Quantum Max Cut on a graph with 6 vertices and 9 edges

On 6 qubits, hᵢⱼ = (1 − SWAPᵢⱼ)/2 projects on a singlet. Bound the top eigenvalue λ of Σ hᵢⱼ over the 9 edges 1–2, 2–3, 2–5, 2–6, 3–4, 3–5, 4–5, 4–6, 5–6.

Bounds are rounded outwards (lower ones down, upper ones up). Percentages come from the printed bounds, and the share of λ that the matching achieves is rounded down.

Any state's score bounds λ from below. A maximum cut, {1,3,5,6} | {2,4}, misses 3–5, 5–6, and scores 7/2 as a product state. Singlets on the matching 1–2, 3–4, 5–6 leave 1/4 on the other edges, and score 3 + 6/4 = 4.5.

From above, a star of d edges has Σh ≤ (d+1)/2, so the positive parts of 2⟨h⟩ − 1 form a fractional matching. Its dual, yᵢ + yⱼ ≥ 1 with y = 1 on {2,4,5} (0 elsewhere), gives λ ≤ (9 + 3)/2 = 6.

Squares of Hermitian operators are nonnegative, and expand by h² = h and {hᵢⱼ, hᵢₖ} = (hᵢⱼ + hᵢₖ − hⱼₖ)/2. Images are under (3 6).
  (10 − 6h₁₂ − 3(h₂₃ + h₂₆) − 4h₂₅)² = 100 − 54h₁₂ − 31.5(h₂₃ + h₂₆) − 40h₂₅ − 9(h₁₃ + h₁₆) − 12h₁₅ − 6(h₃₅ + h₅₆) − 4.5h₃₆, weight 5
  (8 − 3h₂₃ − 5(h₃₄ + h₃₅))² = 64 − 24h₂₃ − 35(h₃₄ + h₃₅) − 7.5(h₂₄ + h₂₅) − 12.5h₄₅, weight 5, 2 images
  (3 − 2(h₃₄ + h₄₆) − h₄₅)² = 9 − 5(h₃₄ + h₄₆) − 3h₄₅ − (h₃₅ + h₅₆) − 2h₃₆, weight 7
  (3 − 2(h₃₄ + h₃₅ + h₄₅))² = 9 − 6(h₃₄ + h₃₅ + h₄₅), weight 11, 2 images
The weighted sum is ≥ 0, with constant 5×100 + 2×5×64 + 7×9 + 2×11×9 = 1401. Dropping non-edges, each coefficient of −h should reach 278:
  1–2: 5×54 = 270, short by 8
  2–3, 2–6: 5×31.5 + 5×24 = 277.5, short by 0.5 each
  2–5: 5×40 + 2×5×7.5 = 275, short by 3
  3–4, 4–6: 5×35 + 7×5 + 11×6 = 276, short by 2 each
  3–5, 5–6: 5×6 + 5×35 + 7×1 + 11×6 = 278
  4–5: 2×5×12.5 + 7×3 + 2×11×6 = 278
Since h ≤ 1, λ ≤ (1401 + 16)/278 < 5.0972.

Diagonalization certifies 4.86602 ≤ λ ≤ 4.86603. Measured from the lower end, the stars are 23% off and these squares 4.8%. At level k of a hierarchy, a semidefinite program finds the best sum of squares of degree-k polynomials in Paulis or swaps:
  Pauli level 1 (11 moments): λ ≤ 6.3751, 31% off
  swap level 1 (38 moments): λ ≤ 4.8688, 0.057% off
  Pauli level 2 (38 moments): λ ≤ 4.86603, <0.001% off
  swap level 2 (47 moments, 0.1 s): λ ≤ 4.86603, <0.001% off

Uncertified ⟨h⟩ at swap level 1 (in brackets, the top eigenstate), for one edge of each symmetry class: 0.92 (0.93) on 1–2, 0.43 (0.42) on 2–3, 0.18 (0.17) on 2–5, 0.71 (0.71) on 3–4, 0.73 (0.75) on 3–5, 0.03 (0.02) on 4–5. The relaxation puts 4.021 on the 10 pairs within {2…6}, where a total spin ≥ 1/2 allows (5 − 1)(5 + 3)/8 = 4. That constraint alone gives 4.86603, closing over 99% of the gap.

Total spin 3 scores 0. For each lower total spin S, the top eigenvalue, and its bound from swap level 1 with ⟨hS²⟩ = S(S+1)⟨h⟩ imposed:
  S = 2, irrep [5,1], dimension 6 − 1 = 5: x/2 ≈ 2.757, where x³ − 10x² + 28x − 18 = 0; bound 2.758
  S = 1, irrep [4,2], dimension 15 − 6 = 9: x/2 ≈ 4.473, where x³ − 18x² + 100x − 170 = 0; bound 4.473
  S = 0, irrep [3,3], dimension 20 − 15 = 5: x/2 ≈ 4.866, where x² − 16x + 61 = 0; bound 4.867
Only S = 0 has a bound reaching λ.

By the printed squares alone, the matching achieves 4.5/5.0972 ≥ 88.2% of λ.